Ground state of a quantum tree with five Dirichlet ends

The wires are AB, FI, GJ, HK of length 1; BE, AO, DO, FO, GO, HO of length 2; AC, BD, DF, EG, EH of length 3. On each, the Hamiltonian is −d²/dx². At an end marked O, ψ = 0. At the vertices A to K, ψ is continuous and its outgoing slopes add up to zero. Bound the lowest level λ₁.

Bounds are rounded outwards (lower ones down, upper ones up), and the tabulated energies are rounded up. Gaps come from the printed bounds.

The total length is 31, and cutting AC, FI, GJ or HK would isolate a part from O, so rearrangement onto an interval with one free end gives λ₁ ≥ π²/3844 ≥ 0.00256.

The torsion function w solves −w″ = 1. Its vertex values, named after the vertices, obey Σ(own − neighbour's)/ℓ = Σℓ/2, summed over a vertex's wires, of lengths ℓ:

11A − 6B − 2C = 18
−6A + 11B − 2D − 3E = 18
−2A + 2C = 9
−2B + 7D − 2F = 24
−3B + 7E − 2G − 2H = 24
−2D + 11F − 6I = 18
−2E + 11G − 6J = 18
−2E + 11H − 6K = 18
−2F + 2I = 1
−2G + 2J = 1
−2H + 2K = 1

So (A, B, C, D, E, F, G, H, I, J, K) = (8390, 9642, 11333, 6528, 10298, 5358, 6866, 6866, 5685, 7193, 7193)/654.

wire | ℓ | w, with x from the first end | maximum | ∫w | ∫w²
AB | 1 | 4195/327 + 1579x/654 − x²/2 | 14.74 at B | 13.869 | 192.66
AC | 3 | 4195/327 + 3x − x²/2 | 17.33 at C | 47.486 | 757.05
BD | 3 | 1607/109 − 19x/218 − x²/2 | 14.74 at B | 39.337 | 521.81
BE | 2 | 1607/109 + 491x/327 − x²/2 | 15.87 at x = 491/327 | 31.156 | 485.56
DF | 3 | 1088/109 + 197x/218 − x²/2 | 10.39 at x = 197/218 | 29.511 | 291.45
EG | 3 | 5149/327 − 163x/654 − x²/2 | 15.75 at E | 41.617 | 584.55
EH | 3 | 5149/327 − 163x/654 − x²/2 | 15.75 at E | 41.617 | 584.55
FI | 1 | 893/109 + x − x²/2 | 8.693 at I | 8.526 | 72.71
GJ | 1 | 3433/327 + x − x²/2 | 11.00 at J | 10.832 | 117.35
HK | 1 | 3433/327 + x − x²/2 | 11.00 at K | 10.832 | 117.35
AO | 2 | 4195/327 − 3541x/654 − x²/2 | 12.83 at A | 13.495 | 118.54
DO | 2 | 1088/109 − 435x/109 − x²/2 | 9.982 at D | 10.648 | 73.34
FO | 2 | 893/109 − 675x/218 − x²/2 | 8.193 at F | 8.859 | 50.47
GO | 2 | 3433/327 − 2779x/654 − x²/2 | 10.50 at G | 11.165 | 80.74
HO | 2 | 3433/327 − 2779x/654 − x²/2 | 10.50 at H | 11.165 | 80.74

For a positive function, the least value of −w″/w is a lower bound (Barta), so λ₁ ≥ 1/max w ≥ 0.05770. As a trial state, w gives λ₁ ≤ ∫w/∫w² ≈ 330.12/4128.9, at most 0.07996.

Grounding one more vertex (ψ = 0 there) gives a lowest level of at most λ₂. The new torsion function peaks at 11.09 for A, 8.520 for B, 13.82 for C, 89/6 for D, 12.37 for E, 16.67 for F, 303/19 for G, 303/19 for H, 16.93 for I, 16.47 for J and 16.47 for K. With B grounded it has A = 3, C = 15/2, D = 162/31, E = 68/9, F = 195/31, G = 65/9, H = 65/9, I = 421/62, J = 139/18, K = 139/18 and peaks on EG and on EH, so Barta gives λ₂ ≥ 0.117.

With more digits, the energy of w is 330.117/4128.88 ≈ 0.0799532, and its variance is 31/4128.88 − 0.0799532² ≈ 0.00111558. Temple's bound is 0.0799532 − 0.00111558/(0.117 − 0.0799532), so λ₁ ≥ 0.04984, no better than Barta's 0.05770. Each further step solves −v″ = w and replaces w by v. The table gives its energy and variance, and Temple's bound both with λ₂ ≥ 0.117 and with λ₂ ≥ 0.152, which an exact count of levels proves.

step | upper | variance | lower, with 0.117 | with 0.152 | smaller gap/upper | time so far
1 | 0.079954 | 0.0011156 | 0.04984 | 0.06446 | 19% | <1 ms
2 | 0.07775 | 4.3×10⁻⁵ | 0.07665 | 0.07717 | 0.75% | 2 ms
3 | 0.0774308 | 7.3×10⁻⁶ | 0.077246 | 0.077332 | 0.13% | 4 ms
4 | 0.077373 | 1.35×10⁻⁶ | 0.077338 | 0.077354 | 0.025% | 6 ms